21 free fermions in a polyomino of 13 squares

· · · · A ·
· · · · B ·
· C D E F G
H I J K L ·
· · · M · ·

A to M are unit squares. Spinless fermions fill the lowest 21 levels λₙ of the continuum −∇² in their union, which has hard walls. Bound each level and the total energy. What would spin change?

Bounds are rounded outwards (lower ones down, upper ones up). Gaps and percentages come from the printed bounds.

With area 13, the Li–Yau bound on the sum is 2π×21²/13 ≥ 213.1. Cutting the region into rectangles, and freeing each side that isn't entirely wall, lowers every level. A rectangle's levels are π² times the sum of (half-waves/length)² along x and y:

piece | size | hard on | levels/π²
AB | 1×2 | left, right, top | 1 + (1/4)² = 17/16; 1 + (3/4)² = 25/16; too high: 1 + (5/4)² = 41/16
CDIJ | 2×2 | bottom, top | 0 + (1/2)² = 1/4; (1/2)² + (1/2)² = 1/2; 0 + 1 = 1; (1/2)² + 1 = 5/4; 1 + (1/2)² = 5/4; 1 + 1 = 2; 0 + (3/2)² = 9/4; too high: (1/2)² + (3/2)² = 5/2
EFKL | 2×2 | no side | 0 + 0 = 0; 0 + (1/2)² = 1/4; (1/2)² + 0 = 1/4; (1/2)² + (1/2)² = 1/2; 0 + 1 = 1; 1 + 0 = 1; (1/2)² + 1 = 5/4; 1 + (1/2)² = 5/4; 1 + 1 = 2; 0 + (3/2)² = 9/4; (3/2)² + 0 = 9/4; too high: (1/2)² + (3/2)² = 5/2
G | 1×1 | right, bottom, top | (1/2)² + 1 = 5/4; too high: (3/2)² + 1 = 13/4
H | 1×1 | left, bottom, top | (1/2)² + 1 = 5/4; too high: (3/2)² + 1 = 13/4
M | 1×1 | left, right, bottom | 1 + (1/2)² = 5/4; too high: 1 + (3/2)² = 13/4

Hard partitions raise every level:

piece | size | levels/π²
AB | 1×2 | 1 + (1/2)² = 5/4; 1 + 1 = 2; 1 + (3/2)² = 13/4; too high: 2² + (1/2)² = 17/4
CDEFIJKL | 4×2 | (1/4)² + (1/2)² = 5/16; (1/2)² + (1/2)² = 1/2; (3/4)² + (1/2)² = 13/16; (1/4)² + 1 = 17/16; (1/2)² + 1 = 5/4; 1 + (1/2)² = 5/4; (3/4)² + 1 = 25/16; (5/4)² + (1/2)² = 29/16; 1 + 1 = 2; (1/4)² + (3/2)² = 37/16; (1/2)² + (3/2)² = 5/2; (3/2)² + (1/2)² = 5/2; (5/4)² + 1 = 41/16; (3/4)² + (3/2)² = 45/16; 1 + (3/2)² = 13/4; (3/2)² + 1 = 13/4; too high: (7/4)² + (1/2)² = 53/16
G, H, M | 1×1 | 1 + 1 = 2; too high: 1 + 2² = 5

Crouzeix–Raviart levels μₙ on triangles of diameter at most h give 1/λₙ ≤ 1/μₙ + (0.1893h)² (Liu). This proves λ₂₃ ≥ 31.4, which lets the Lehmann–Goerisch method turn 22 piecewise polynomial Ritz functions into lower bounds. Level by level, there are four lower bounds and two upper ones:

n | ≥ cut | ≥ enclosing 6×5 box | ≥ Liu | ≥ Lehmann | ≤ Ritz | ≤ partitioned
1 | 0 | 0.66 | 2.77 | 2.79232 | 2.79234 | 3.09
2 | 2.46 | 1.49 | 4.42 | 4.45379 | 4.45381 | 4.94
3 | 2.46 | 1.85 | 6.68 | 6.74620 | 6.74624 | 8.02
4 | 2.46 | 2.67 | 8.50 | 8.57944 | 8.57947 | 10.49
5 | 4.93 | 2.86 | 10.10 | 10.19318 | 10.19322 | 12.34
6 | 4.93 | 3.82 | 10.91 | 10.99298 | 10.99301 | 12.34
7 | 9.86 | 4.04 | 11.68 | 11.75300 | 11.75302 | 12.34
8 | 9.86 | 4.64 | 12.61 | 12.70435 | 12.70437 | 15.43
9 | 9.86 | 4.78 | 13.60 | 13.70565 | 13.70569 | 17.89
10 | 10.48 | 5.96 | 15.03 | 15.14803 | 15.14807 | 19.74
11 | 12.33 | 6.02 | 15.78 | 15.89060 | 15.89062 | 19.74
12 | 12.33 | 6.59 | 16.85 | 16.97909 | 16.97913 | 19.74
13 | 12.33 | 7.24 | 17.99 | 18.14536 | 18.14540 | 19.74
14 | 12.33 | 7.41 | 19.60 | 19.73920 | 19.73921 | 19.74
15 | 12.33 | 7.93 | 21.45 | 21.68750 | 21.68758 | 22.83
16 | 12.33 | 8.43 | 22.30 | 22.53143 | 22.53154 | 24.68
17 | 12.33 | 8.78 | 22.84 | 23.13015 | 23.13032 | 24.68
18 | 15.42 | 10.14 | 24.25 | 24.51499 | 24.51514 | 25.30
19 | 19.73 | 10.26 | 24.69 | 24.95482 | 24.95510 | 27.76
20 | 19.73 | 10.40 | 26.74 | 27.06316 | 27.06371 | 32.08
21 | 22.20 | 10.70 | 27.78 | 28.15957 | 28.16050 | 32.08

Below, bracketing sums the cut and partitioned columns, and the finer Liu row and the last row sum theirs. The other rows are separate runs. Rows with a polynomial degree use Lehmann–Goerisch and Ritz, on meshes that are plain or graded towards the re-entrant corners. Liu's totals are compared with the last upper bound.

method | size | total ≥ | total ≤ | gap/upper | time
bracketing | 6 and 5 pieces | 220 | 385 | 43% | –
Liu, h = 0.35 | 580 edges | 299.5 | – | 12% | 90 ms
Liu, h = 0.088 | 9808 edges | 336.5 | – | 0.99% | 1.6 s
degree 2 | 165 functions | no bound, as Ritz value 22 is 32.06 | 355.2 | – | 10 ms
degree 3 | 403 functions | 335.4 | 341.0 | 1.6% | 50 ms
degree 3, graded | 1015 functions | 338.3 | 340.3 | 0.59% | 0.1 s
degree 5, graded | 4671 functions | 339.8648 | 339.8675 | 0.00079% | 0.5 s

With spin ½, the 21 particles can share orbitals.

up, down | lower | upper | share of the polarized energy
20, 1 | 314.49 | 314.50 | 93%
19, 2 | 291.88 | 291.89 | 86%
18, 3 | 273.67 | 273.69 | 81%
17, 4 | 257.74 | 257.75 | 76%
16, 5 | 244.80 | 244.81 | 72%
15, 6 | 233.26 | 233.27 | 69%
14, 7 | 223.33 | 223.34 | 66%
13, 8 | 216.29 | 216.30 | 64%
12, 9 | 211.85 | 211.87 | 62%
11, 10 | 210.02 | 210.03 | 62%